Certified correlations of the spin-(½, 1) Heisenberg ladder with second-neighbour leg bonds

Each cell n ∈ ℤ has spins aₙ and bₙ of lengths ½ and 1 (ħ = 1), and

H = Σₙ [aₙ·aₙ₊₁ + bₙ·bₙ₊₁ + 1.5 (aₙ·bₙ + aₙ·aₙ₊₂ + bₙ·bₙ₊₂)].

Bound the mean of O = bₙ·bₙ₊₁, averaged over n, in every ground state, and then other correlations.

Bounds, including those on probabilities, are rounded outwards (lower ones down, upper ones up). Widths and probabilities come from the printed bounds.

The spectrum of O runs from −2 to 1. A matrix-product state of bond dimension χ = 48 has energy at most U = −3.5459 per cell. A ground state of H is a trial state for H + tΣₙO, so if that operator's energy is at least L(t), then t⟨O⟩ ≥ L(t) − U.

For t = 2, that operator is the sum of the translates of

K = 0.5 a₁·a₂ + 0.5 a₂·a₃ + 1.5 b₁·b₂ + 1.5 b₂·b₃ + 0.54 a₁·b₁ + 0.42 a₂·b₂ + 0.54 a₃·b₃ + 1.5 a₁·a₃ + 1.5 b₁·b₃.

The lowest sectors of K begin at −5.860 for total spin ½, −4.478 for 3/2 and −2.312 for 5/2. So ⟨O⟩ ≥ (−5.860 + 3.5459)/2 ≥ −1.158.

For t = −2, take

K = 0.5 a₁·a₂ + 0.5 a₂·a₃ − 0.5 b₁·b₂ − 0.5 b₂·b₃ + 0.74 a₁·b₁ + 0.02 a₂·b₂ + 0.74 a₃·b₃ + 1.5 a₁·a₃ + 1.5 b₁·b₃.

The lowest sectors of K begin at −4.56004 for total spin ½, −4.554 for 3/2 and −3.558 for 5/2. So ⟨O⟩ ≤ (−4.561 + 3.5459)/(−2) ≤ 0.508.

Averaged over translations, any state's density matrix on the consecutive sites a₁, b₁, a₂, b₂, a₃, b₃, a₄, b₄, a₅ (written a₁…a₅) has equal marginals on its first and last seven spins. Minimizing the energy over all such matrices, at round values of t picked with hindsight from the optimization below, gives:

t | L(t) | ⟨O⟩
−10 | −8.451 | ≤ 0.491
−5 | −4.427 | ≤ 0.177
−2 | −4.165 | ≤ 0.310
1 | −4.280 | ≥ −0.735
2 | −4.711 | ≥ −0.583
5 | −8.336 | ≥ −0.959

With t optimized for each side, and shown rounded, the interval closes as follows. Each row rests on separate certificates, which are not printed. Widths are fractions of the operator's spectral range.

best cluster tried of each length, by L(0) | L(0) | best t (lower, upper) | ⟨O⟩ | width | time
a₁…b₃ | −4.567 | 4.19, −4.5 | −1.028 to 0.263 | 43% | 0.09 s
a₁…a₄ | −4.549 | 4.467, −4.69 | −1.019 to 0.246 | 42% | 0.2 s
a₁…b₄ | −4.549 | 1.92, −5.05 | −0.638 to 0.207 | 28% | 0.7 s
a₁…a₅ | −4.175 | 1.871, −4.35 | −0.580 to 0.166 | 25% | 4 s

Without any U, a₁…a₅ allows −1.501 to 1; with U = −2.62499 (χ = 1), −1.001 to 0.360; with U = −2.982 (χ = 2), −0.851 to 0.289; with U = −3.247 (χ = 4), −0.730 to 0.233; with U = −3.413 (χ = 8), −0.649 to 0.196.

The same method bounds other means. The last two columns, from the density matrix that gives L(0) and from the trial state, are uncertified.

operator | spectral range | proved on a₁…a₅ | width | at L(0) | trial state
aₙ·aₙ₊₁ | 1 | −0.367 to 0.111 | 48% | −0.023 | −0.043
bₙ·bₙ₊₁ | 3 | −0.580 to 0.166 | 25% | −0.029 | −0.138
aₙ·bₙ | 1.5 | −0.989 to 0.131 | 75% | −0.520 | −0.725
aₙ·aₙ₊₂ | 1 | −0.501 to 0.042 | 54% | −0.442 | −0.316
bₙ·bₙ₊₂ | 3 | −2 to −0.878 | 37% | −1.787 | −1.202
bₙ·aₙ₊₁ | 1.5 | −0.562 to 0.445 | 67% | 0.009 | 0.055
bₙ·aₙ₊₂ | 1.5 | −0.139 to 0.5 | 43% | 0.415 | 0.431
aₙ·bₙ₊₂ | 1.5 | −0.156 to 0.5 | 44% | 0.416 | 0.429
bₙ·aₙ₊₃ | 1.5 | −0.750 to 0.431 | 79% | −0.038 | −0.098

These averages over n have consequences. The spins aₙ and bₙ add up to ½ with mean probability 24.6 to 99.3%. The signs of ⟨aₙ·aₙ₊₁⟩, ⟨bₙ·bₙ₊₁⟩, ⟨aₙ·bₙ⟩, ⟨aₙ·aₙ₊₂⟩, ⟨bₙ·aₙ₊₁⟩, ⟨bₙ·aₙ₊₂⟩, ⟨aₙ·bₙ₊₂⟩ and ⟨bₙ·aₙ₊₃⟩ stay open.